Free energy of the monomer–dimer model on the square lattice

Each edge of the infinite square lattice is empty (0) or carries a bond (1). A vertex has Boltzmann weight 2 with no bond; 3 with one bond; and is otherwise forbidden. Bound κ = lim Z^(1/N), where Z sums these weights on a rectangle of N vertices, with the outgoing edges free. The free energy per vertex is −kT ln κ.

Bounds are rounded outwards (lower ones down, upper ones up), and the gaps between them come from the printed numbers.

Let λₙ and μₙ be the growth factors of Z per row on an open strip and on a cylinder, with rows of n vertices. Building Z column by column instead uses a matrix S that is symmetric, because the weights are mirror symmetric. Rayleigh's principle for S, with half of a strip as trial vector, gives κ^(n−m) ≥ λₙ/λₘ for even m < n, and tr Sⁿ gives κⁿ ≤ μₙ for even n (Calkin–Wilf).

Each growth factor is the top eigenvalue of a transfer matrix T, in which a row stands for the n edges that lead to the next. Rows equivalent under spatial symmetry form one class. Entry (i, j) sums the weights of all rows of class j that can follow one of class i. Rows that are forbidden, or that nothing can follow, are left out.

With no vertices a row is one free edge, so λ₀ = 2.
Strip of 1, on 0, 1: T = [8 3; 3 0], so λ₁ = 9.
Strip of 2, on 00, 01, 11: T = [34 30 9; 15 9 0; 9 0 0] has the characteristic factor x³ − 43x² − 225x + 729, so λ₂ ≈ 47.421.
Cylinder of 2, joined both ways round, on 00, 01, 11: T = [22 12 9; 6 9 0; 9 0 0] has the characteristic factor x³ − 31x² + 45x + 729, so μ₂ ≈ 28.527.
Strip of 3, on 000, 001, 010, 011, 101, 111: T = [140 114 75 90 18 27; 57 18 45 27 0 0; 75 90 0 0 27 0; 45 27 0 0 0 0; 18 0 27 0 0 0; 27 0 0 0 0 0], so λ₃ ≈ 242.80.
Cylinder of 3, on 000, 001, 011, 111: T = [62 117 54 27; 39 36 27 0; 18 27 0 0; 27 0 0 0] maps (35, 16, 8, 7) to (4663, 2157, 1062, 945), so 1062/8 ≤ μ₃ ≤ 945/7. Numerically, μ₃ ≈ 133.77.
Strip of 4, on 0000, 0001, 0010, 0011, 0101, 0110, 0111, 1001, 1011, 1111: T = [586 498 570 342 180 225 270 117 108 81; 249 117 261 54 54 135 81 0 0 0; 285 261 225 135 135 0 0 54 81 0; 171 54 135 81 0 0 0 0 0 0; 90 54 135 0 81 0 0 0 0 0; 225 270 0 0 0 0 0 81 0 0; 135 81 0 0 0 0 0 0 0 0; 117 0 108 0 0 81 0 0 0 0; 54 0 81 0 0 0 0 0 0 0; 81 0 0 0 0 0 0 0 0 0] maps (296, 112, 129, 63, 43, 80, 39, 44, 21, 19) to (369533, 140160, 161004, 79182, 53586, 100404, 49032, 55044, 26433, 23976), so 53586/43 ≤ λ₄ ≤ 23976/19. Numerically, λ₄ ≈ 1249.7.
Cylinder of 4, on 0000, 0001, 0011, 0101, 0111, 1111: T = [322 528 468 72 216 81; 132 270 108 54 81 0; 117 108 81 0 0 0; 36 108 0 81 0 0; 54 81 0 0 0 0; 81 0 0 0 0 0], so μ₄ ≈ 703.69.

Each eigenvalue lies between a Rayleigh quotient and the largest ratio (Tv)ᵢ/vᵢ of a positive vector (Collatz–Wielandt), and what follows uses those enclosures unrounded, or the exact values. The table skips some odd n, takes the best m, and gives the least gap so far in ln κ over the estimated entropy, Δ ≈ 0.642 per vertex.
n | m | κ ≥ | κ ≤ | gap/Δ | time
1 | 0 | 4.5000 | – | – | <0.01 s
2 | 0 | 4.8693 | 5.3411 | 14% | <0.01 s
3 | 2 | 5.1200 | – | 6.6% | <0.01 s
4 | 2 | 5.1335 | 5.1505 | 0.51% | <0.01 s
5 | 4 | 5.1423 | – | 0.25% | <0.01 s
6 | 4 | 5.14280 | 5.14359 | 0.024% | <0.01 s
8 | 6 | 5.143100 | 5.143149 | 0.0015% | <0.01 s
10 | 8 | 5.1431093 | 5.1431133 | 0.00012% | <0.01 s
12 | 10 | 5.14310960 | 5.14310999 | 1.2×10⁻⁵% | 0.03 s
14 | 12 | 5.143109614 | 5.143109654 | 1.2×10⁻⁶% | 0.1 s

Parity matters here: λ₂/λ₁ = 5.269 exceeds κ and μ₃^(1/3) = 5.114 is below κ. The trial vector may also weight the states 0, 1 along each side of the strip: (2, 1) lifts √(λ₂/λ₀) from 4.8693 to 5.1323, and (2, 1) lifts √(λ₄/λ₂) from 5.13350 to 5.14290.

Altogether 1.6376578798 ≤ ln κ ≤ 1.6376578876. With all weights raised to the powers 1 ∓ 0.0002, μ₁₄ gives κ ≤ 5.142085294 and κ ≤ 5.144134226. As ln κ is convex in that power, chords to κ ≥ 5.143109614 bound its slope, the mean log weight per vertex: 0.995916 ≤ ⟨ln w⟩ ≤ 0.996003. So the entropy has 0.641654 ≤ ln κ − ⟨ln w⟩ ≤ 0.641742.